Conditions for an energy difference from 2-RDM bounds: one C=N bond and one C–H σ bond of isoxazole with its C2–H7 bond stretched to 2.80 Å

Isoxazole (C₃H₃NO, SMILES c1cnoc1, with its heavy atoms numbered from the left), with its C2–H7 bond stretched from 1.07 to 2.80 Å. Bond lengths in Å: C2–N 1.30. We keep 6 electrons in 6 atom-centred combinations of RHF/6-31G orbitals, and freeze the other 30. They are 1 = sp(C2→N), 2 = sp(N→C2), 3 = sp(C2→H7), 4 = s(H7), 5 = p(C2), 6 = p(N).

H = Σ h_pq E_pq + ½ Σ (pq|rs)(E_pq E_rs − δ_qr E_ps), where E_pq = a_p†a_q + b_p†b_q, and a and b annihilate up and down electrons. Our bounds are for this finite model, defined by these rounded integrals, with h_pq = h_qp, (pq|rs) = (qp|rs) = (rs|pq) and all others zero. Repulsion integrals under 2 were replaced by their mean field. All energies are in millihartree.
h11 = −2744, h22 = −3012, h33 = −2420, h44 = −1407, h55 = −2300, h66 = −2427, h12 = −693, h13 = −111, h14 = 5, h23 = 52, h24 = 4, h34 = −7, h56 = −164
(11|11) = 812, (11|22) = 573, (11|33) = 564, (11|44) = 192, (11|55) = 592, (11|66) = 423, (22|22) = 999, (22|33) = 376, (22|44) = 169, (22|55) = 405, (22|66) = 708, (33|33) = 644, (33|44) = 237, (33|55) = 516, (33|66) = 305, (44|44) = 599, (44|55) = 189, (44|66) = 155, (55|55) = 564, (55|66) = 335, (66|66) = 677
(12|12) = 16, (13|13) = 48, (15|15) = 67, (16|16) = 5, (23|23) = 8, (25|25) = 2, (26|26) = 82, (34|34) = 5, (35|35) = 49, (36|36) = 2, (56|56) = 5
(11|12) = 33, (11|13) = 15, (11|14) = 4, (11|23) = −6, (11|24) = −2, (11|34) = −21, (22|12) = 22, (22|13) = 11, (22|14) = 4, (22|23) = −49, (22|24) = −6, (22|34) = −10, (22|56) = −2, (33|13) = 23, (33|14) = −3, (33|23) = 19, (33|34) = −13, (33|56) = −7, (44|13) = 4, (44|23) = 5, (44|34) = −13, (55|12) = 8, (55|13) = 8, (55|14) = 2, (55|23) = 6, (55|34) = −14, (55|56) = −6, (66|13) = 8, (66|14) = 3, (66|23) = −32, (66|24) = −4, (66|34) = −7, (66|56) = −7
(12|13) = 4, (12|23) = −4, (12|56) = 5, (13|14) = −4, (13|23) = −2, (13|56) = 2, (15|16) = 9, (15|25) = 4, (15|26) = 21, (15|35) = 28, (15|36) = −3, (15|45) = 2, (16|25) = 2, (16|26) = 7, (16|35) = 3, (25|26) = 5, (25|35) = 3, (26|35) = 7, (26|36) = −10, (35|36) = −3

Let Δ be the energy of the lowest doublet with 5 electrons less that of the lowest singlet with 6, which is an ionization energy within these orbitals. The difference of two lower bounds only estimates Δ. A rigorous window takes each lower bound against the other state's upper bound, so its width is the sum of the two gaps. Which conditions narrow it? The variational 2-RDM (two-electron reduced density matrix) lower bound, or bootstrap, is a semidefinite program. Its unknowns are the one- and two-body moments (expectation values), and it minimizes ⟨H⟩ under conditions that the true state meets. The moments that it finds, the minimizer, need not be those of any state. They can be taken real, and averaged over spin rotations and the changes of orbitals' signs that leave H unchanged. For an open shell, averaging over rotations makes the program smaller but the bound weaker. We start with the sum rules ⟨N⟩ = 6, ⟨E_pq N⟩ = 6⟨E_pq⟩ and ⟨S²⟩ = 0 for the singlet, or ⟨N⟩ = 5, ⟨E_pq N⟩ = 5⟨E_pq⟩ and ⟨S²⟩ = ¾ for the doublet, and with ⟨O†O⟩ ≥ 0 for every O that removes two electrons (the P condition), adds two (Q) or moves one (G). At each step we try further conditions, going on to larger ones, up to a limit, if none gains much. We shortlist them by their results, and from that list keep for both states the cheapest that narrows the window at least two thirds as much as the best. Where a cost differs between the states we give the larger.

For orbital 1, say, α1 = a1†a1, β1 = b1†b1, α1′ = 1 − α1, n1 = E11, q1 = n1 − 1, S1 is its spin, and s1 and d1 project on single and double occupation. Numbers are computed in floating point unless they are called proved. Proved bounds are rounded outwards. Unproved energies and gains can be off by 1 in their last digit, as we round them so that they add up. Working uses the printed numbers, an expectation value given without working uses the unrounded moments, and a 0 may be a small number rounded.

The upper bounds come from trial states. Their main configurations are given as the number of electrons in each orbital, with their weights rounded down.
With 6 electrons, the lowest singlet eigenvector is at −10202.477, with 111111 31.3%, 021111 17.4%, 111102 13.1%, 201111 8.4%, 201102 5.5%, 021102 4.7%.
With 5 electrons, the lowest doublet eigenvector is at −9731.790, with 111011 23.0%, 110111 12.6%, 021011 12.3%, 111002 8.2%, 201011 6.4%, 020111 5.6%.
They put Δ at 470.687.

Step 1. P, Q and G leave gaps of 6.848 and 15.509. So the difference of the two lower bounds has an error of −8.661, and the window on Δ has width 22.357.

We look at the singlet. We show a few of the moments, rounded, in units of 10⁻⁴. We mostly pick ones that differ a lot from the trial state's, or that a test below depends on.
moment | meaning | trial state | minimizer
q3q6 | excess electrons in sp(C2→H7) times excess electrons in p(N) | 121 | 171
S3·S5 | spin correlation of sp(C2→H7) and p(C2) | 515 | 784
S3·S6 | spin correlation of sp(C2→H7) and p(N) | −586 | −852
S4·S5 | spin correlation of s(H7) and p(C2) | −586 | −854
S4·S6 | spin correlation of s(H7) and p(N) | 513 | 773
E51² | a pair from sp(C2→N) to p(C2) | −117 | −207
E62² | a pair from sp(N→C2) to p(N) | −122 | −220
Against the trial state, the minimizer changes the terms of H that move no electrons by −11.79. Among the others, it saves most on moving a pair from sp(N→C2) to p(N) (−0.81), then a pair from sp(C2→N) to p(C2) (−0.60), then two electrons from sp(C2→N) and sp(C2→H7) to p(C2) (−0.40).

To find the numbered tests, we scan thousands of simple inequalities at the minimizer, and pick a few that it breaks, favouring short ones with a large estimated gain.

(1) An odd number of electrons in sp(C2→H7), s(H7) and p(N) leaves a net spin. With Y = q3 + q4 − q6 and T = S3 + S4 + S6, Y + 2Tz is odd, so its square is at least 1, and averaging over rotations gives 3Y² + 4T² ≥ 3.
⟨Y²⟩ = ⟨3 − s3 − s4 − s6 + 2 q3q4 − 2 q3q6 − 2 q4q6⟩ = 30000 − 9020 − 9053 − 6463 + 2(−948) − 2(171) − 2(−146) = 3518
⟨T²⟩ = ⟨¾ s3 + ¾ s4 + ¾ s6 + 2 S3·S4 + 2 S3·S6 + 2 S4·S6⟩ = ¾(9020) + ¾(9053) + ¾(6463) + 2(−6718) + 2(−852) + 2(773) = 4808
⟨3Y² + 4T² − 3⟩ = 3(3518) + 4(4808) − 30000 = −214, which is impossible. The trial state gives 173.

We look at the doublet. The unit is now 10⁻³.
moment | meaning | trial state | minimizer
q3 | excess electrons in sp(C2→H7) | −342 | −145
q5 | excess electrons in p(C2) | −64 | −297
q2n4 | excess electrons in sp(N→C2) times electrons in s(H7) | 22 | 71
S3·S4 | spin correlation of sp(C2→H7) and s(H7) | 0 | −210
E43 | an electron from sp(C2→H7) to s(H7) | 469 | 541
Against the trial state, the minimizer changes the terms of H that move no electrons by −85.24. Among the others, it saves most on moving an electron from sp(C2→H7) to s(H7) (−8.47).

Erdahl's T2 condition is ⟨O†O + OO†⟩ ≥ 0 for any sum O of products of a creator followed by two annihilators. The three-body terms cancel.
(2) This tests the amplitude for moving an electron from sp(N→C2) to sp(C2→H7) with the T2 operators u = E41a2, v = E42a1 and w = E43a1, writing (u,v) for ⟨u†v + vu†⟩.
(u,u) = ⟨½ + ½ q1 + ½ q2 + ½ q1q2 − ½ q1n4 − ½ q2n4 − 2 S1·S4⟩ = 500 + ½(−126) + ½(121) + ½(−436) − ½(−56) − ½(71) − 2(−5) = 282
(v,v) = ⟨½ + ½ q1 + ½ q2 + ½ q1q2 − ½ q1n4 − ½ q2n4 − 2 S2·S4⟩ = 500 + ½(−126) + ½(121) + ½(−436) − ½(−56) − ½(71) − 2(5) = 262
(w,w) = ⟨½ + ½ q1 + ½ q3 + ½ q1q3 − ½ q1n4 − ½ q3n4 − 2 S3·S4⟩ = 500 + ½(−126) + ½(−145) + ½(12) − ½(−56) − ½(−245) − 2(−210) = 941
(u,v) = ⟨−¼ − ¼ q1 − ¼ q2 − ¼ q1q2 + ¼ q1n4 + ¼ q2n4 − S1·S2 + S1·S4 + S2·S4⟩ = −250 − ¼(−126) − ¼(121) − ¼(−436) + ¼(−56) + ¼(71) − (−416) + (−5) + 5 = 280
(u,w) = ⟨½ E12E31 − ½ E42E34⟩ = ½(55) − ½(−41) = 48
(v,w) = ⟨½ E32 + ½ E32q1 + E42E34⟩ = ½(18) + ½(−37) + (−41) = −50.5
For O = 9u − 9v − w, (O,O) = 81(282) + 81(262) + 941 − 162(280) − 18(48) + 18(−50.5) = −2128, which is impossible. The trial state gives 944. Mixing in 2128/3072 ≈ 69% of the trial state would repair it, so alone it can close at most that much of the gap.

(3) X = q3 + n4, the electrons in sp(C2→H7) and s(H7) less 1, takes integer values, so X² ≥ X.
⟨X⟩ = ⟨q3 + n4⟩ = −145 + 532 = 387
⟨X²⟩ = ⟨1 + n4 − s3 + 2 d4 + 2 q3n4⟩ = 1000 + 532 − 737 + 2(2) + 2(−245) = 309
⟨½X(X − 1)⟩ = ½(309) − ½(387) = −39, which is impossible. The trial state gives 1.8.

T1 is like T2, but for products of three annihilators. T2′ extends T2 by letting each of its two squares add its own single annihilators, on any of the same orbitals, to O. Braces limit O to some orbitals. Three sets in braces give the orbitals for each of O's three factors. Doublet or quartet limits O to that spin. We can ask that a few orbitals have a positive reduced density matrix, with only the electron numbers and spins that the other orbitals can complete. Its higher moments are new unknowns, shared with any other condition on those orbitals.
A condition's cost is its number of Lagrange multipliers: one for an equation or inequality, and r(r + 1)/2 for each spin block with r rows, which makes 2034 for P, Q and G. Its gain is the rise in the bound when we add it and solve again.
To search for good orbitals for a type of condition, we estimate the gains of many choices for one state, solve with up to three of the most promising, and list the best for that state. Other candidates may just take the orbitals of a numbered test. In all we solve with 19 conditions, and list 11.
condition | cost | singlet's gain | doublet's gain | error | width
(3) alone | 1 | 0.000 | 2.331 | −6.330 | 20.026
(2) alone | 1 | 0.015 | 0.237 | −8.439 | 22.105
T2 on {4}†{1}{2,3} | 13 | 0.178 | 0.838 | −8.001 | 21.341
density matrix of {3,4} | 15 | 0.103 | 3.748 | −5.016 | 18.506
(3) for every choice of orbitals | 15 | 0.026 | 2.331 | −6.356 | 20.000
T1 on {4}{3,5}{3,4,5} | 22 | 0.731 | 4.254 | −5.138 | 17.372
quartet T2 on {3,5,6}†{3,6}{4,6} | 45 | 1.742 | 0.005 | −10.398 | 20.610
(1) for every choice of orbitals | 60 | 0.133 | 0.207 | −8.587 | 22.017
density matrix of {3,4,6} | 105 | 2.013 | 4.297 | −6.377 | 16.047
T1 on {3,4,5,6} | 220 | 1.645 | 5.131 | −5.175 | 15.581
T2′ on {3,4}†{1}{2,3,4} | 231 | 0.746 | 1.198 | −8.209 | 20.413
We keep T1 on {4}{3,5}{3,4,5}, and the gaps become 6.117 and 11.255.

Step 2. The doublet has the larger gap. The unit is now 10⁻⁴.
moment | meaning | trial state | minimizer
q5 | excess electrons in p(C2) | −638 | −2376
q1q3 | excess electrons in sp(C2→N) times excess electrons in sp(C2→H7) | 213 | 84
S1·S2 | spin correlation of sp(C2→N) and sp(N→C2) | −4053 | −4162
S3·S4 | spin correlation of sp(C2→H7) and s(H7) | 1 | −1635
E43 | an electron from sp(C2→H7) to s(H7) | 4690 | 5241

The negative eigenvalues of the whole T1 matrix, over spin orbitals, add up to −2345 in those units, with most weight on products of the orbitals 356 (11%), 345 (11%), 123 (7%) and 346 (6%). Those of T2 add up to −6332, led by 5†56 (5%), 4†34 (3%), 4†12 (3%) and 6†12 (3%).

(4) An odd number of electrons in sp(C2→N), sp(N→C2) and sp(C2→H7) leaves a net spin. With Y = q1 + q2 + q3 and T = S1 + S2 + S3, Y + 2Tz is odd, so 3Y² + 4T² ≥ 3.
⟨Y²⟩ = ⟨3 − s1 − s2 − s3 + 2 q1q2 + 2 q1q3 + 2 q2q3⟩ = 30000 − 5579 − 5597 − 6949 + 2(−4360) + 2(84) + 2(−157) = 3009
⟨T²⟩ = ⟨¾ s1 + ¾ s2 + ¾ s3 + 2 S1·S2 + 2 S1·S3 + 2 S2·S3⟩ = ¾(5579) + ¾(5597) + ¾(6949) + 2(−4162) + 2(143) + 2(−206) ≈ 5144
⟨3Y² + 4T² − 3⟩ = 3(3009) + 4(5144) − 30000 = −397, which is impossible. The trial state gives 188. So alone it can close at most 397/585 ≈ 68% of the gap.

(5) This tests the amplitude for moving two electrons from sp(C2→N) to sp(N→C2) and sp(C2→H7) with the T2 operators u = b2†a1a2, v = b1†a2a3 and w = b5†a1a5.
(u,u) = ⟨α1α2β2′ + α1′α2′β2⟩ = ⟨½ s2 + ⅔ S1·S2⟩ = ½(5597) + ⅔(−4162) ≈ 23.8
(v,v) = ⟨β1′α2α3 + β1α2′α3′⟩ = ⟨¼ − ¼ q1q2 − ¼ q1q3 + ¼ q2q3 + ⅓ S1·S2 + ⅓ S1·S3 + ⅓ S2·S3⟩ = 2500 − ¼(−4360) − ¼(84) + ¼(−157) + ⅓(−4162) + ⅓(143) + ⅓(−206) ≈ 2121
(w,w) = ⟨α1α5β5′ + α1′α5′β5⟩ = ⟨½ s5 + ⅔ S1·S5⟩ = ½(5709) + ⅔(228) = 3006.5
(u,v) = ⟨a3†b2†b1a1⟩ = ⟨½ E21E31⟩ = ½(436) = 218
(u,w) = ⟨−a2†b5†b2a5⟩ = ⟨⅔ S2·S5⟩ = ⅔(−272) ≈ −181
(v,w) = 0
For O = 20u − 2v + w, (O,O) = 400(23.8) + 4(2121) + 3006.5 − 80(218) + 40(−181) − 4(0) = −3669.5, which is impossible. The trial state gives 5660. So alone it can close at most 3669.5/9329.5 ≈ 39% of the gap.

We solve with 29 conditions, and list 11. From a long list like this one we also drop some at random, but never the best of all for that state.
condition | cost | singlet's gain | doublet's gain | error | width
(5) alone | 1 | 0.000 | 0.250 | −4.888 | 17.122
(4) alone | 1 | 0.000 | 0.220 | −4.918 | 17.152
T2′ on {5,6} | 81 | 0.000 | 0.007 | −5.131 | 17.365
density matrix of {3,5,6} | 105 | 0.418 | 1.447 | −4.109 | 15.507
T1 on {2,6}{3,5}{1,3,5} | 157 | 1.506 | 0.565 | −6.079 | 15.301
T1 on {1,6}{2,6}{1,3,5} | 218 | 0.951 | 1.919 | −4.170 | 14.502
T1 on {1,2,3,5} | 220 | 0.458 | 1.298 | −4.298 | 15.616
T2′ on {2,3,4,5,6}†{1}{2,3} | 583 | 0.503 | 0.742 | −4.899 | 16.127
density matrix of {1,3,5,6} | 860 | 1.762 | 3.865 | −3.035 | 11.745
T1 on {1,2,3,5,6} | 875 | 3.258 | 3.945 | −4.451 | 10.169
T2′ on {1,3,6}†{5,6}{1,3,5,6} | 1110 | 0.556 | 1.609 | −4.085 | 15.207
We keep the density matrix of {1,3,5,6}, and the gaps become 4.355 and 7.390.

Step 3. The doublet has the larger gap.
moment | meaning | trial state | minimizer
q6 | excess electrons in p(N) | 611 | 14
q2n4 | excess electrons in sp(N→C2) times electrons in s(H7) | 221 | 434
S1·S2 | spin correlation of sp(C2→N) and sp(N→C2) | −4053 | −4133
S3·S4 | spin correlation of sp(C2→H7) and s(H7) | 1 | −887
E43 | an electron from sp(C2→H7) to s(H7) | 4690 | 5018

(6) This tests the amplitude for moving an electron from sp(N→C2) to sp(C2→H7) with the T2 operators u = b1†a1a2, v = b2†a2a3 and w = b6†a2a6.
(u,u) = ⟨α1β1′α2 + α1′β1α2′⟩ = ⟨½ s1 + ⅔ S1·S2⟩ = ½(5543) + ⅔(−4133) ≈ 16.2
(v,v) = ⟨α2β2′α3 + α2′β2α3′⟩ = ⟨½ s2 + ⅔ S2·S3⟩ = ½(5565) + ⅔(−258) = 2610.5
(w,w) = ⟨α2α6β6′ + α2′α6′β6⟩ = ⟨½ s6 + ⅔ S2·S6⟩ = ½(6530) + ⅔(286) ≈ 3456
(u,v) = ⟨a3†b1†b2a1⟩ = ⟨⅙ E32 + ⅙ E32q1 + ⅓ E12E31⟩ = ⅙(384) + ⅙(−425) + ⅓(552) ≈ 177
(u,w) = ⟨a1†b6†b1a6⟩ = ⟨−⅔ S1·S6⟩ = −⅔(−322) ≈ 215
(v,w) = ⟨−a3†b6†b2a6⟩ = ⟨−⅙ E32 − ⅙ E32q6 − ⅓ E62E36⟩ = −⅙(384) − ⅙(232) − ⅓(−179) = −43
For O = 16u − v − w, (O,O) = 256(16.2) + 2610.5 + 3456 − 32(177) − 32(215) + 2(−43) ≈ −2416, which is impossible. The trial state gives 3221.

(7) X = n4 − q1 − q2 takes integer values, so X² ≥ X.
⟨X⟩ = ⟨n4 − q1 − q2⟩ = 4213 − (−1132) − 1090 = 4255
⟨X²⟩ = ⟨2 + n4 − s1 − s2 + 2 d4 + 2 q1q2 − 2 q1n4 − 2 q2n4⟩ = 20000 + 4213 − 5543 − 5565 + 2(12) + 2(−4386) − 2(−357) − 2(434) = 4203
⟨½X(X − 1)⟩ = ½(4203) − ½(4255) = −26, which is impossible. The trial state gives 78. So alone it can close at most 26/104 ≈ 25% of the gap.

We solve with 17 conditions, and list 8.
condition | cost | singlet's gain | doublet's gain | error | width
(7) alone | 1 | 0.000 | 0.037 | −2.998 | 11.708
(7) for every choice of orbitals | 60 | 0.000 | 0.037 | −2.998 | 11.708
density matrix of {1,2,3} | 105 | 0.843 | 1.264 | −2.614 | 9.638
quartet T2 on {1,2,4,6}†{1,3,5}{2,3,5} | 300 | 0.829 | 1.592 | −2.272 | 9.324
T1 on {2,6}{1,2,3}{1,3,5} | 370 | 1.560 | 2.305 | −2.290 | 7.880
T2′ on {1,2,3} | 606 | 0.583 | 0.567 | −3.051 | 10.595
density matrix of {1,2,3,6} | 860 | 3.064 | 5.507 | −0.592 | 3.174
T2′ on {1,3,4}†{2,3}{1,3,4} | 981 | 1.238 | 1.113 | −3.160 | 9.394
We keep the density matrix of {1,2,3,6}, and the gaps become 1.291 and 1.883.

Step 4. The doublet has the larger gap.
moment | meaning | trial state | minimizer
S3·S4 | spin correlation of sp(C2→H7) and s(H7) | 1 | −335
S4·S6 | spin correlation of s(H7) and p(N) | −49 | −193
E43 | an electron from sp(C2→H7) to s(H7) | 4690 | 4843
E53² | a pair from sp(C2→H7) to p(C2) | −157 | −258
E43q2 | an electron from sp(C2→H7) to s(H7), times excess electrons in sp(N→C2) | 437 | 530

(8) This tests the amplitude for moving an electron from sp(C2→H7) to s(H7) with the T2 operators u = b4†a1a2, v = b3†a1a2 and w = b3†a1a3.
(u,u) = ⟨α1α2β4′ + α1′α2′β4⟩ = ⟨¼ + ¼ q1 + ¼ q2 + ¼ q1q2 − ¼ q1n4 − ¼ q2n4 + ⅓ S1·S2 + ⅓ S1·S4 + ⅓ S2·S4⟩ = 2
(v,v) = ⟨α1α2β3′ + α1′α2′β3⟩ = ⟨¼ + ¼ q1q2 − ¼ q1q3 − ¼ q2q3 + ⅓ S1·S2 + ⅓ S1·S3 + ⅓ S2·S3⟩ = 23
(w,w) = ⟨α1α3β3′ + α1′α3′β3⟩ = ⟨½ s3 + ⅔ S1·S3⟩ = 3343
(u,v) = ⟨b4†b3 − b4†b3α1 − b4†b3α2⟩ = ⟨−⅙ E43 − ⅓ E43q1 − ⅓ E43q2 − ⅙ E13E41 − ⅙ E23E42⟩ = −15
(u,w) = ⟨−a3†b4†b3a2⟩ = ⟨−⅙ E42 − ⅙ E42q3 − ⅓ E32E43⟩ = −126
(v,w) = ⟨a3†a2α1 − a3†a2β3⟩ = ⟨⅙ E32 − ½ E32n3 + ⅙ E32q1 − ⅙ E12E31⟩ = −174
For O = 13u + 9v + w, (O,O) = 169(2) + 81(23) + 3343 + 234(−15) + 26(−126) + 18(−174) = −4374, which is impossible. The trial state gives 5246. So alone it can close at most 4374/9620 ≈ 45% of the gap.

We solve with 13 conditions, and list 7.
condition | cost | singlet's gain | doublet's gain | error | width
(8) alone | 1 | 0.016 | 0.030 | −0.578 | 3.128
quartet T2 on {1,3,4}†{1,3,4}{2,3,4} | 171 | 0.106 | 0.119 | −0.579 | 2.949
T2′ on {1,3,4} | 606 | 0.029 | 0.009 | −0.612 | 3.136
density matrix of {1,2,3,4} | 860 | 0.579 | 1.003 | −0.168 | 1.592
T1 on {1,3,4,5,6} | 875 | 0.290 | 0.284 | −0.598 | 2.600
quartet T2 on {1,3,4}†{1,3,4,5,6}{2,3,4,5,6} | 1035 | 0.237 | 0.149 | −0.680 | 2.788
T2′ on {1,3,4}†{1,2,3}{1,2,4} | 1446 | 0.126 | 0.147 | −0.571 | 2.901
We keep the density matrix of {1,2,3,4}, and the gaps become 0.712 and 0.880.

For comparison, P, Q and G would leave 1.368 and 5.271 with all of T1 at a cost of 2695, or 0.251 and 2.118 with all of T2′ at a cost of 30201.

For the member of the multiplet with Sz = S, which S₊ annihilates, instead of the average over rotations, P, Q and G alone would cost 5772 and leave an energy gap of 5.464 for the doublet.

For the conditions that we kept, the Lagrange multipliers write H as a constant plus terms with nonnegative expectation values (a sum-of-squares certificate, too long to print). Rounding them and the trial states, checking in exact arithmetic and rounding the result outwards proves −10203.190 ≤ E(singlet) ≤ −10202.477 and −9732.671 ≤ E(doublet) ≤ −9731.790.
So 469.806 ≤ Δ ≤ 471.400.